Vibrational levels v = 0 to 9 of ²⁰⁹Bi¹²⁷I

The ³Σ⁻ state of ²⁰⁹Bi¹²⁷I, not rotating and with electron spin ignored, is modelled in cm⁻¹ on the whole line by

H = −0.3608 d²/dx² + V, V = 20260y² + 800y³ + 1100y⁴ + 300y⁵ + 400y⁶, y = 1 − e⁻ˣ < 1.

Here x = 1.3(r − 2.812) for a bond length r in Å, and the reduced mass 78.957 u gives the kinetic coefficient K = 0.3608. V was fitted to CCSD(T)/def2-TZVPP energies from 2.57 to 3.13 Å (rms error 0.2 cm⁻¹ about its unrounded minimum) and made to keep a single well outside that range; the rounded numbers define H.

Enclose the eigenvalues E₀ < … < E₉. Could a single Morse curve have these 10 levels? All claims are about this model, not about experiment.

Bounds, including derived ones and any figure marked "at least", are rounded outwards (lower ones down, upper ones up). Unless stated otherwise, widths and differences come from the printed numbers.

A lower bound on E₉ from a trial function needs one on E₁₀ first. The Morse curve M = 20230(y + 0.0012)² − 4 lies under V, since V − M ≈ 3.971 − 48.55y + 30y² + 800y³ + 1100y⁴ + 300y⁵ + 400y⁶ is never negative for y ≤ 1 (Sturm's theorem). Its levels, 171.0732(v + ½) − 0.3608(v + ½)² − 4, are lower bounds by the min–max principle: E₀ ≥ 81.4, E₁ ≥ 251.7, E₂ ≥ 421.4, E₃ ≥ 590.3, E₄ ≥ 758.5, E₅ ≥ 925.9, E₆ ≥ 1092.7, E₇ ≥ 1258.7, E₈ ≥ 1424.0, E₉ ≥ 1588.6 and E₁₀ ≥ 1752.4.

As trial functions take φ_v = exp(−(237.23 − v)x − 237.5e⁻ˣ) L_v^(474.46 − 2v)(475e⁻ˣ), with L a Laguerre polynomial. They are the eigenfunctions of a Morse curve close to 20351(y + 0.000968)², and their mean energies ε and variances σ² are rational. Kato's inequalities, ε − σ²/(β − ε) ≤ E_v ≤ ε + σ²/(ε − α) for E_(v−1) ≤ α < ε < β ≤ E_(v+1), pass each level's best bound so far to its neighbour. Going down, the first step is 1596.4296 − 15.18/(1752.4 − 1596.4296) for E₉. Going up from E₀ ≤ 85.440, the first step is 255.8053 + 6.394/170.3653 for E₁.

v | ε | σ² | lower | upper
0 | 85.4399 | 2.562 | 85.424 | 85.440
1 | 255.8053 | 6.394 | 255.767 | 255.843
2 | 425.5506 | 7.994 | 425.503 | 425.598
3 | 594.6759 | 7.995 | 594.628 | 594.724
4 | 763.1818 | 7.069 | 763.139 | 763.224
5 | 931.0686 | 5.937 | 931.033 | 931.104
6 | 1098.3364 | 5.358 | 1098.304 | 1098.369
7 | 1264.9856 | 6.137 | 1264.948 | 1265.023
8 | 1431.0166 | 9.117 | 1430.961 | 1431.072
9 | 1596.4296 | 15.18 | 1596.332 | 1596.522

Lehmann's method uses all functions at once: if (H − λ)(H − 1752.4) is negative on a j-dimensional space, at least j levels lie between λ and 1752.4, and as at most 10 lie below that, E_(10−j) > λ. Take exp(−(228.23 + k)x − 237.5e⁻ˣ) for k = 0, …, N − 1, which span φ₀ to φ₉ at N = 10. With Ritz values from above, the widths for some of the levels, in parts per million of the fundamental (170.4 cm⁻¹), are as follows. The first row is the table above, and the others are taken before rounding. Only the first row's time includes optimizing the exponents.

functions | E₀ | E₁ | E₄ | E₇ | E₈ | E₉ | time
one each | 94 | 450 | 500 | 440 | 650 | 1100 | 1.0 s
N = 10 | <0.001 | <0.001 | <0.001 | 51 | 110 | 420 | 10 ms
N = 14 | <0.001 | <0.001 | <0.001 | <0.001 | 0.0087 | 1.3 | 10 ms
N = 18 | <0.001 | <0.001 | <0.001 | <0.001 | <0.001 | <0.001 | 20 ms

For v = 3, 4, 5 and 6, ε is provably below E_v (by up to 0.0037), so the mean alone would have been a false upper bound. The best of these enclosures for ²⁰⁹Bi¹²⁷I, rounded outwards, are:

v | E_v | E_v − 2E_(v−1) + E_(v−2)
0 | [85.42509, 85.42510] | –
1 | [255.79786, 255.79787] | –
2 | [425.54872, 425.54873] | [−0.62193, −0.62189]
3 | [594.67787, 594.67788] | [−0.62173, −0.62169]
4 | [763.18548, 763.18549] | [−0.62156, −0.62152]
5 | [931.07172, 931.07173] | [−0.62139, −0.62135]
6 | [1098.33674, 1098.33675] | [−0.62124, −0.62120]
7 | [1264.98069, 1264.98070] | [−0.62109, −0.62105]
8 | [1431.00371, 1431.00372] | [−0.62095, −0.62091]
9 | [1596.40592, 1596.40593] | [−0.62083, −0.62079]

A Morse spectrum has equal second differences, so these levels are not one. Extrapolating it from the lowest three gives 36E₂ − 63E₁ + 28E₀ for v = 9. That lies in [1596.3906, 1596.3919], and is too low by at least 0.014 cm⁻¹.

Gaps and ratios use the printed bounds unless stated. Intermediate decimals and uncertified values are each rounded from full precision.